Quenched free energy of a disordered monomer–dimer gas on a ladder

Dimers cover bonds of an infinite two-leg ladder without sharing sites. A step adds a rung, with weight u for a dimer on it, and x for each dimer from it to the next rung. Steps are independently of type A with u = 1 or B with u = 2, with probabilities 3/4 and 1/4, and x = 2 throughout. Bound γ = lim ⟨ln Z⟩/N = −βf per step.

Bounds are rounded outwards (lower ones down, upper ones up), as are the least and greatest ratios below. Gaps come from the printed numbers.

The state is the number of dimers that reach forward, 0, 1 or 2. From the old state (row) to the new (column), the transfer matrices are A = [2 4 4; 1 2 0; 1 0 0] and B = [3 4 4; 1 2 0; 1 0 0].

By Jensen, averaging Z itself bounds γ from above: (3/4)A + (1/4)B = [9 16 16; 4 8 0; 4 0 0]/4 has the characteristic polynomial 4λ³ − 17λ² − 14λ + 32 and top eigenvalue 4.6327, so γ ≤ 1.5332. Multiplying each type's matrix by some c > 0 only adds ⟨ln c⟩ to γ, but can improve this annealed bound (Morita). Annealing shifts the types' frequencies to 0.727 and 0.273, and c = (9, 8) counters that. It gives [78 140 140; 35 70 0; 35 0 0]/4, with eigenvalue 40.4304, and subtracting (3/4) ln 9 + (1/4) ln 8 leaves γ ≤ 1.5319. Such weights on runs of 2, 3 and 4 steps give 1.5318010, 1.5318010 and 1.5318010. From below, ln Z is convex in the entries' logarithms, so each entry may be replaced by its geometric mean: [2.21336 4 4; 1 2 0; 1 0 0] has eigenvalue 4.6120, and γ ≥ 1.5286.

End the product of matrices with the column e = (3, 1, 1), which doesn't change γ. A step M after the k steps W multiplies Z by a weighted mean of the ratios of WMe's components to We's, whatever came earlier. So the mean logarithms of the least and greatest ratio bound γ.
k = 0: Ae = (14, 5, 3): 3 to 5; Be = (17, 5, 3): 3 to 17/3. So ln 3 ≤ γ ≤ (3/4) ln 5 + (1/4) ln(17/3), or 1.098 ≤ γ ≤ 1.641.
k = 1: AAe = (60, 24, 14): 30/7 to 24/5; ABe = (66, 27, 17): 33/7 to 17/3; BAe = (74, 24, 14): 74/17 to 24/5; BBe = (83, 27, 17): 83/17 to 17/3. So (9/16) ln(30/7) + (3/16) ln(33/7) + (3/16) ln(74/17) + (1/16) ln(83/17) ≤ γ ≤ (3/4) ln(24/5) + (1/4) ln(17/3), or 1.484 ≤ γ ≤ 1.611.
k = 2: AAAe = (272, 108, 60): 30/7 to 68/15; AABe = (308, 120, 66): 33/7 to 77/15; ABAe = (300, 122, 74): 74/17 to 50/11; ABBe = (342, 137, 83): 83/17 to 57/11; BAAe = (332, 108, 60): 30/7 to 9/2; BABe = (374, 120, 66): 33/7 to 187/37; BBAe = (374, 122, 74): 74/17 to 122/27; BBBe = (425, 137, 83): 83/17 to 425/83. So 1.484 ≤ γ ≤ 1.542.
k = 3: AAAAe = (1216, 488, 272): 76/17 to 68/15; AAABe = (1360, 548, 308): 5 to 77/15; AABAe = (1384, 544, 300): 346/77 to 50/11; AABBe = (1564, 616, 342): 391/77 to 57/11; ABAAe = (1336, 548, 332): 334/75 to 274/61; ABABe = (1492, 614, 374): 373/75 to 187/37; ABBAe = (1532, 618, 374): 766/171 to 618/137; ABBBe = (1730, 699, 425): 865/171 to 425/83; BAAAe = (1488, 488, 272): 372/83 to 68/15; BAABe = (1668, 548, 308): 417/83 to 77/15; BABAe = (1684, 544, 300): 842/187 to 50/11; BABBe = (1906, 616, 342): 953/187 to 57/11; BBAAe = (1668, 548, 332): 834/187 to 274/61; BBABe = (1866, 614, 374): 933/187 to 187/37; BBBAe = (1906, 618, 374): 4.484 to 618/137; BBBBe = (2155, 699, 425): 431/85 to 425/83. The unrounded ratios give 1.527 ≤ γ ≤ 1.542.

Gaps are relative to the plain annealed bound's excess over the last row's midpoint, 0.0014.
k | sequences | γ ≥ | γ ≤ | gap | time
3 | 16 | 1.527 | 1.542 | 1071% | <0.01 s
4 | 32 | 1.5270 | 1.5330 | 429% | <0.01 s
5 | 64 | 1.5313 | 1.5330 | 121% | <0.01 s
6 | 128 | 1.53131 | 1.53194 | 45% | <0.01 s
7 | 256 | 1.53174 | 1.53194 | 14% | <0.01 s
8 | 512 | 1.531749 | 1.531817 | 4.9% | <0.01 s
10 | 2,048 | 1.5317954 | 1.5318027 | 0.52% | 0.01 s
12 | 8,192 | 1.53180030 | 1.53180110 | 0.057% | 0.05 s

The periodic chain AABA = [248 400 240; 96 160 96; 52 88 56] grows at 1.5312 per step, below γ. Long pure stretches, with eigenvalues 4.4940 and 5.0839, give 1.5336, above γ.